Barta and Temple with polynomials for a quartic potential in a disc

(a) A particle in the unit disc, with ψ = 0 on the boundary, has H = −∇² + V with V = 2r⁴ (ħ²/2m = 1). E₀ is its lowest energy. Enclose E₀.
(b) As in (a), with V = 4r⁴.
(c) As in (a), with V = 8r⁴.

Bounds are rounded outwards (lower ones down, upper ones up), the second level without V is rounded down, and energy variances are rounded up. Gaps and percentages come from the rounded numbers as printed.

(a) The ground state has no node, so work among radial states. Here ∇²ψ = ψ″ + ψ′/r, with weight r.

If ψ > 0 inside, Barta's inequality gives E₀ ≥ inf U, where U = Hψ/ψ.

For ψ = (1 − r²)(1 − r²/3) = 1 − 4r²/3 + r⁴/3, Hψ = 16/3 − 16r²/3 + 2r⁴ − 8r⁶/3 + 2r⁸/3, and
  (3 − r²)(U − 16/3) = 16r²/3 + 6r⁴ − 2r⁶ = r⁴(6 − 2r²) + 16r²/3 ≥ 0
so E₀ ≥ 16/3 > 5.333333.

Without V the second level of this sector is j² > 30, with j the second zero of the Bessel function of order 0. As
  V = 2r⁴ ≥ 0
H's second level is E₁ ≥ 30 = ρ. If E₁ ≥ ρ, then (H − E₀)(H − ρ) ≥ 0, so a state of mean energy η < ρ and variance σ² gives Temple's bounds η − σ²/(ρ − η) ≤ E₀ ≤ η.

For ψ = 1 − 3r²/2 + 3r⁴/5 − r⁶/10, (H − 6)ψ = −3r²/5 + 2r⁴ − 12r⁶/5 + 6r⁸/5 − r¹⁰/5. Averaging over the normalized measure, ⟨rⁿ⟩ = 2/(n + 2). Then
  ‖ψ‖² = ⟨1 − 3r² + 69r⁴/20 − 2r⁶ + 33r⁸/50 − 3r¹⁰/25 + r¹²/100⟩ = 1 − 3/2 + 23/20 − 1/2 + 33/250 − 1/50 + 1/700 = 461/1750
  (ψ, (H − 6)ψ) = ⟨−3r²/5 + 29r⁴/10 − 144r⁶/25 + 303r⁸/50 − 91r¹⁰/25 + 63r¹²/50 − 6r¹⁴/25 + r¹⁶/50⟩ = −3/10 + 29/30 − 36/25 + 303/250 − 91/150 + 9/50 − 3/100 + 1/450 = −71/4500
  ‖(H − 6)ψ‖² = ⟨9r⁴/25 − 12r⁶/5 + 172r⁸/25 − 276r¹⁰/25 + 54r¹²/5 − 164r¹⁴/25 + 12r¹⁶/5 − 12r¹⁸/25 + r²⁰/25⟩ = 3/25 − 3/5 + 172/125 − 46/25 + 54/35 − 41/50 + 4/15 − 6/125 + 1/275 = 67/57750
so η = 6 + (−71/4500)/(461/1750) = 49291/8298 and σ² = (67/57750)/(461/1750) − (497/8298)² < 0.000817. Thus E₀ ≥ 49291/8298 − 0.000817/(30 − 49291/8298) > 5.940072.

So 5.940072 ≤ E₀ ≤ 5.940107, a gap of 0.00061% of the kinetic energy (5.78). Numerically (uncertified) E₀ ≈ 5.9400829. On the same scale the lower bounds 5.333333 and 5.940072 miss it by 10% and 0.00019%, and the upper by 0.00042%.

(b) For ψ = (1 − r²)(1 − r²/3) = 1 − 4r²/3 + r⁴/3, Hψ = 16/3 − 16r²/3 + 4r⁴ − 16r⁶/3 + 4r⁸/3, and
  (3 − r²)(U − 16/3) = 16r²/3 + 12r⁴ − 4r⁶ = r⁴(12 − 4r²) + 16r²/3 ≥ 0
so E₀ ≥ 16/3 > 5.33333.

For ψ = (1 − r²)(1 − 53r²/100 + 3r⁴/25) = 1 − 153r²/100 + 13r⁴/20 − 3r⁶/25, Hψ = 153/25 − 52r²/5 + 208r⁴/25 − 153r⁶/25 + 13r⁸/5 − 12r¹⁰/25, and
  (1 − r)(1 + r)(100 − 53r² + 12r⁴)(U − 1203/200) = 21/2 − 23941r²/200 + 17641r⁴/40 − 26991r⁶/50 + 260r⁸ − 48r¹⁰ = (r² − 1/5)²[(1 − r²)[48(r² − 241/120)² + 16553/300] + 5981/1000] + (7739/25000 − 687r²/5000) ≥ 0
so E₀ ≥ 1203/200 = 6.015.

As
  V = 4r⁴ ≥ 0
H's second level is E₁ ≥ 30 = ρ.

For ψ = 1 − 3r²/2 + 3r⁴/5 − r⁶/10, (H − 6)ψ = −3r²/5 + 4r⁴ − 27r⁶/5 + 12r⁸/5 − 2r¹⁰/5. Averaging over the normalized measure, ⟨rⁿ⟩ = 2/(n + 2). Then
  ‖ψ‖² = ⟨1 − 3r² + 69r⁴/20 − 2r⁶ + 33r⁸/50 − 3r¹⁰/25 + r¹²/100⟩ = 1 − 3/2 + 23/20 − 1/2 + 33/250 − 1/50 + 1/700 = 461/1750
  (ψ, (H − 6)ψ) = ⟨−3r²/5 + 49r⁴/10 − 294r⁶/25 + 324r⁸/25 − 191r¹⁰/25 + 129r¹²/50 − 12r¹⁴/25 + r¹⁶/25⟩ = −3/10 + 49/30 − 147/50 + 324/125 − 191/150 + 129/350 − 3/50 + 1/225 = 197/7875
  ‖(H − 6)ψ‖² = ⟨9r⁴/25 − 24r⁶/5 + 562r⁸/25 − 1152r¹⁰/25 + 1221r¹²/25 − 728r¹⁴/25 + 252r¹⁶/25 − 48r¹⁸/25 + 4r²⁰/25⟩ = 3/25 − 6/5 + 562/125 − 192/25 + 1221/175 − 91/25 + 28/25 − 24/125 + 4/275 = 151/9625
so η = 6 + (197/7875)/(461/1750) = 25288/4149 and σ² = (151/9625)/(461/1750) − (394/4149)² < 0.0506. Thus E₀ ≥ 25288/4149 − 0.0506/(30 − 25288/4149) > 6.09284.

So 6.09284 ≤ E₀ ≤ 6.09497, a gap of 0.037% of the kinetic energy (5.79). Numerically (uncertified) E₀ ≈ 6.093482. On the same scale the lower bounds 5.33333, 6.01500 and 6.09284 miss it by 13%, 1.4% and 0.011%, and the upper by 0.026%.

(c) For ψ = (1 − r²)(1 − r²/3) = 1 − 4r²/3 + r⁴/3, Hψ = 16/3 − 16r²/3 + 8r⁴ − 32r⁶/3 + 8r⁸/3, and
  (3 − r²)(U − 16/3) = 16r²/3 + 24r⁴ − 8r⁶ = r⁴(24 − 8r²) + 16r²/3 ≥ 0
so E₀ ≥ 16/3 > 5.33333.

For ψ = (1 − r²)(1 − 3r²/5 + 4r⁴/25) = 1 − 8r²/5 + 19r⁴/25 − 4r⁶/25, Hψ = 32/5 − 304r²/25 + 344r⁴/25 − 64r⁶/5 + 152r⁸/25 − 32r¹⁰/25, and
  (25 − 15r² + 4r⁴)(U − 311/50) = 9/2 − 507r²/10 + 4378r⁴/25 − 120r⁶ + 32r⁸ = 32(r⁴ − 15r²/8 + 1/4)² + (2331/50)(r² − 115/518)² + 419/2072 ≥ 0
so E₀ ≥ 311/50 = 6.22.

As
  V = 8r⁴ ≥ 0
H's second level is E₁ ≥ 30 = ρ.

For ψ = 1 − 7r²/4 + r⁴ − r⁶/4, (H − 6)ψ = 1 − 11r²/2 + 11r⁴ − 25r⁶/2 + 8r⁸ − 2r¹⁰. Averaging over the normalized measure, ⟨rⁿ⟩ = 2/(n + 2). Then
  ‖ψ‖² = ⟨1 − 7r²/2 + 81r⁴/16 − 4r⁶ + 15r⁸/8 − r¹⁰/2 + r¹²/16⟩ = 1 − 7/4 + 27/16 − 1 + 3/8 − 1/12 + 1/112 = 5/21
  (ψ, (H − 6)ψ) = ⟨1 − 29r²/4 + 173r⁴/8 − 75r⁶/2 + 169r⁸/4 − 125r¹⁰/4 + 117r¹²/8 − 4r¹⁴ + r¹⁶/2⟩ = 1 − 29/8 + 173/24 − 75/8 + 169/20 − 125/24 + 117/56 − 1/2 + 1/18 = 239/2520
  ‖(H − 6)ψ‖² = ⟨1 − 11r² + 209r⁴/4 − 146r⁶ + 549r⁸/2 − 367r¹⁰ + 1417r¹²/4 − 244r¹⁴ + 114r¹⁶ − 32r¹⁸ + 4r²⁰⟩ = 1 − 11/2 + 209/12 − 73/2 + 549/10 − 367/6 + 1417/28 − 61/2 + 38/3 − 16/5 + 4/11 = 101/1155
so η = 6 + (239/2520)/(5/21) = 3839/600 and σ² = (101/1155)/(5/21) − (239/600)² < 0.209. Thus E₀ ≥ 3839/600 − 0.209/(30 − 3839/600) > 6.38947.

So 6.38947 ≤ E₀ ≤ 6.39834, a gap of 0.15% of the kinetic energy (5.81). Numerically (uncertified) E₀ ≈ 6.390257. On the same scale the lower bounds 5.33333, 6.22000 and 6.38947 miss it by 18%, 2.9% and 0.014%, and the upper by 0.14%.